Bazley against Temple for masses 3, 1 and 20 and charges −1/2, −1 and 20

In the 3D continuum (ħ = 1), three particles with masses 3, 1 and 20 and charges −1/2, −1 and 20 have
H = p₁²/6 + p₂²/2 + p₃²/40 + 1/(2r₁₂) − 10/r₁₃ − 20/r₂₃.
E is the bottom of the spectrum at zero total momentum.

Final and intermediate bounds are rounded outwards (lower ones down, upper ones up), with the masses around a fixed centre rounded up. Gaps come from the printed bounds.

1. Bazley's projection. Since p₃² = (p₁ + p₂)² = p₁²/3 − p₂²/2 + (3/2)((2/3)p₁ + p₂)², the kinetic energy is at least that of masses 20/7 and 1.03 around a fixed centre. Without 1/(2r₁₂) the ground state is exp(−200r₁₃/7 − 20.6r₂₃), at −1000/7 − 206 = −2442/7, and the next level is 750/7 higher. That alone gives E ≥ −348.858. The bare ground state has ⟨r₁₂⟩ = 3/(400/7) + 3/41.2 − (3·(200/7)² + 7·(200/7)·20.6 + 3·20.6²)/(2·(1721/35)³) ≤ 0.09234, so by Cauchy–Schwarz 1/(2r₁₂) is at least (1/2)/0.09234 times its projector. That lifts this one state and leaves the next level where it is.
E ≥ −2442/7 + min((1/2)/0.09234, 750/7) ≥ −343.443. It also shows that H's second level is at least −241.715.

2. Unscreened exponents. For ψ = exp(−26.1r₁₃ − 19r₂₃),
Hψ/ψ = −320.09025 + 0.005/r₁₃ − 0.05/r₂₃ + 1/(2r₁₂) − 24.795·cos θ, with θ the angle at 3.
1/r₁₃ has mean and standard deviation 26.1, and 1/r₂₃ has 19; cos θ has mean 0 and variance 1/3. These are independent. Particle 2's cloud has the potential 1/r − (19 + 1/r)e^(−38r), and ⟨1/r₁₂²⟩ = ∫k dk/((1 + k²/2724.84)(1 + k²/1444))².
⟨1/r₁₂⟩ = 26.1·19·(26.1² + 3·26.1·19 + 19²)/45.1³ ≈ 13.676329
⟨1/r₁₂²⟩ = 2·495.9²·1042.21/320.21² − 8·495.9⁴·ln(26.1/19)/320.21³ ≈ 320.80278, so Var(1/r₁₂) ≈ 133.76
⟨1/(r₁₂r₁₃)⟩ = 26.1²·19·64.1/45.1² ≈ 407.88672, so their covariance is about 50.935
⟨1/(r₁₂r₂₃)⟩ = 19²·26.1·71.2/45.1² ≈ 329.81820, so their covariance is about 69.968
⟨cos θ/r₁₂⟩ = 495.9²/45.1³ ≈ 2.6808
H's mean is −320.09025 + 0.005·26.1 − 0.05·19 + (1/2)·13.676329, between −314.072 and −314.071, so E ≤ −314.071. Its variance, about (0.005·26.1)² + (0.05·19)² + 24.795²/3 + (1/4)·133.76 + 0.005·50.935 − 0.05·69.968 − 24.795·2.6808, is at most 169.6.
Temple's inequality, mean − variance/(second level − mean), gives E ≥ −314.072 − 169.6/(314.071 − 241.715) ≥ −316.416.

Result: −316.416 ≤ E ≤ −314.071. Relative to the trial state's total binding, 314.071, the gaps are 11.1% (no repulsion), 9.4% (Bazley) and 0.75% (Temple, unscreened exponents). A large basis gives −314.398 (uncertified), 2.018 above the lower bound and 0.327 below the upper. By Eckart's inequality, the ground state's weight in exp(−26.1r₁₃ − 19r₂₃) is at least (314.071 − 241.715)/(316.416 − 241.715) ≥ 0.968.

Second case. Three particles with masses 3, 1 and 20 and charges −3/4, −1 and 20 have
H = p₁²/6 + p₂²/2 + p₃²/40 + 3/(4r₁₂) − 15/r₁₃ − 20/r₂₃.

1. Bazley's projection. Since p₃² = (p₁ + p₂)² = p₁²/2 − p₂² + 2((1/2)p₁ + p₂)², the kinetic energy is at least that of masses 2.80 and 1.06 around a fixed centre. Without 3/(4r₁₂) the ground state is exp(−42r₁₃ − 21.2r₂₃), at −315 − 212 = −527, and the next level is 159 higher. That alone gives E ≥ −527. The bare ground state has ⟨r₁₂⟩ = 3/84 + 3/42.4 − (3·42² + 7·42·21.2 + 3·21.2²)/(2·63.2³) ≤ 0.08098, so by Cauchy–Schwarz 3/(4r₁₂) is at least (3/4)/0.08098 times its projector.
E ≥ −527 + min((3/4)/0.08098, 159) ≥ −517.74. It also shows that H's second level is at least −368.

2. Unscreened exponents. For ψ = exp(−39.1r₁₃ − 19r₂₃),
Hψ/ψ = −5790563/12000 − 7/(600r₁₃) − 0.05/r₂₃ + 3/(4r₁₂) − 37.145·cos θ, with θ the angle at 3.
1/r₁₃ has mean and standard deviation 39.1, and 1/r₂₃ has 19; cos θ has mean 0 and variance 1/3. These are independent. Particle 2's cloud has the potential 1/r − (19 + 1/r)e^(−38r), and ⟨1/r₁₂²⟩ = ∫k dk/((1 + k²/6115.24)(1 + k²/1444))².
⟨1/r₁₂⟩ = 39.1·19·(39.1² + 3·39.1·19 + 19²)/58.1³ ≈ 15.60063
⟨1/r₁₂²⟩ = 2·742.9²·1889.81/1167.81² − 8·742.9⁴·ln(39.1/19)/1167.81³ ≈ 425.3684, so Var(1/r₁₂) ≈ 181.99
⟨1/(r₁₂r₁₃)⟩ = 39.1²·19·77.1/58.1² ≈ 663.4516, so their covariance is about 53.467
⟨1/(r₁₂r₂₃)⟩ = 19²·39.1·97.2/58.1² ≈ 406.4414, so their covariance is about 110.03
⟨cos θ/r₁₂⟩ = 742.9²/58.1³ ≈ 2.8141
H's mean is −5790563/12000 − (7/600)·39.1 − 0.05·19 + (3/4)·15.60063, between −472.26 and −472.25, so E ≤ −472.25. Its variance, about ((7/600)·39.1)² + (0.05·19)² + 37.145²/3 + (9/16)·181.99 − 0.0175·53.467 − 0.075·110.03 − 55.7175·2.8141, is at most 397.5.
Temple's inequality, mean − variance/(second level − mean), gives E ≥ −472.26 − 397.5/(472.25 − 368) ≥ −476.08.

3. Retuned exponents, aimed at Temple's bound. For ψ = exp(−39r₁₃ − 18.8r₂₃),
Hψ/ψ = −477.081 − 0.05/r₁₃ − 0.26/r₂₃ + 3/(4r₁₂) − 36.66·cos θ.
1/r₁₃ has mean and standard deviation 39, and 1/r₂₃ has 18.8.
⟨1/r₁₂⟩ = 39·18.8·(39² + 3·39·18.8 + 18.8²)/57.8³ ≈ 15.46907
⟨1/r₁₂²⟩ = 2·733.2²·1874.44/1167.56² − 8·733.2⁴·ln(39/18.8)/1167.56³ ≈ 418.4269, so Var(1/r₁₂) ≈ 179.13
⟨1/(r₁₂r₁₃)⟩ = 39²·18.8·76.6/57.8² ≈ 655.6320, so their covariance is about 52.338
⟨1/(r₁₂r₂₃)⟩ = 18.8²·39·96.8/57.8² ≈ 399.3926, so their covariance is about 108.57
⟨cos θ/r₁₂⟩ = 733.2²/57.8³ ≈ 2.7839
H's mean is −477.081 − 0.05·39 − 0.26·18.8 + (3/4)·15.46907, between −472.32 and −472.31, so E ≤ −472.31. Its variance, about (0.05·39)² + (0.26·18.8)² + 36.66²/3 + (9/16)·179.13 − 0.075·52.338 − 0.39·108.57 − 54.99·2.7839, is at most 377.1.
Temple's inequality gives E ≥ −472.32 − 377.1/(472.31 − 368) ≥ −475.94.

Result: −475.94 ≤ E ≤ −472.31. Relative to the trial state's total binding, 472.31, the gaps are 11.6% (no repulsion), 9.6% (Bazley), 0.80% (Temple, unscreened exponents) and 0.77% (Temple, retuned exponents). A large basis gives −472.77 (uncertified). By Eckart's inequality, the ground state's weight in exp(−39r₁₃ − 18.8r₂₃) is at least (472.31 − 368)/(475.94 − 368) ≥ 0.966.